Anticommutation bounds for Ising bonds with mixed axes on a sawtooth ring of 4 triangles

With Pauli matrices X, Y, Z on 8 sites, H is the sum of
XᵢXⱼ on i–j = 1–3, 1–7, 3–5, 5–7
ZᵢZⱼ on i–j = 1–2, 2–3, 5–6, 6–7
3YᵢYⱼ on i–j = 1–8, 3–4, 4–5, 7–8
Bound its lowest eigenvalue E₀.

Bounds, including those on the stars' eigenvalues, are rounded outwards (lower ones down, upper ones up). Percentages come from the printed bounds.

The 12 terms alone give E₀ ≥ −8×1 − 4×3 = −20. If strings P anticommute in pairs, (Σ cP)² = Σ c². Split H into such groups, and add up their minima:
  X₁X₃ + Z₂Z₃ + 3Y₃Y₄ ≥ −√11
  X₁X₇ + Z₁Z₂ + 3Y₁Y₈ ≥ −√11
  X₃X₅ + Z₅Z₆ + 3Y₄Y₅ ≥ −√11
  X₅X₇ + Z₆Z₇ + 3Y₇Y₈ ≥ −√11
So E₀ ≥ −4×√11 ≥ −13.267.

Or split H into stars, each with half of each of one site's bonds. Their lowest eigenvalues are at least −1.871 for {1,3,5,7}, −1 for {2,6} and −3 for {4,8}, so E₀ ≥ −15.484.

From above, take a stabilizer state with Y₁Y₈ = Y₃Y₄ = Y₄Y₅ = Y₇Y₈ = −1. The other 8 terms average 0, as each anticommutes with one of these (X₁X₃ with Y₁Y₈, X₁X₇ with Y₁Y₈, X₃X₅ with Y₃Y₄, X₅X₇ with Y₄Y₅, Z₁Z₂ with Y₁Y₈, Z₂Z₃ with Y₃Y₄, Z₅Z₆ with Y₄Y₅, Z₆Z₇ with Y₇Y₈). So E₀ ≤ −4×3 = −12.

Diagonalization certifies −12.97687 ≤ E₀ ≤ −12.97686. Relative to that upper bound, the groups are 2.2% off, the stars 19% and the stabilizer state 7.5%. A moment bound minimizes ⟨H⟩ requiring only ⟨O†O⟩ ≥ 0, for O in the span of 1 and:
  the 24 single Paulis (15 moments after symmetry): no gain over −20
  the 12 terms, knowing only which anticommute (Lovász): E₀ ≥ −13.267, 2.2% off
  the terms, with their true products (19 moments): E₀ ≥ −13.267, 2.2% off
  + all strings on a site or bond (73 moments): E₀ ≥ −12.9815, 0.036% off
  + products of touching terms (89 moments): E₀ ≥ −12.97687, <0.001% off
  + products of any two terms (123 moments, 0.2 s): E₀ ≥ −12.97687, <0.001% off

Uncertified means of each type of term:
term | Lovász | last relaxation | a ground state
XX | −0.301 | −0.169 | −0.169
ZZ | −0.302 | −0.307 | −0.307
YY | −0.905 | −0.922 | −0.922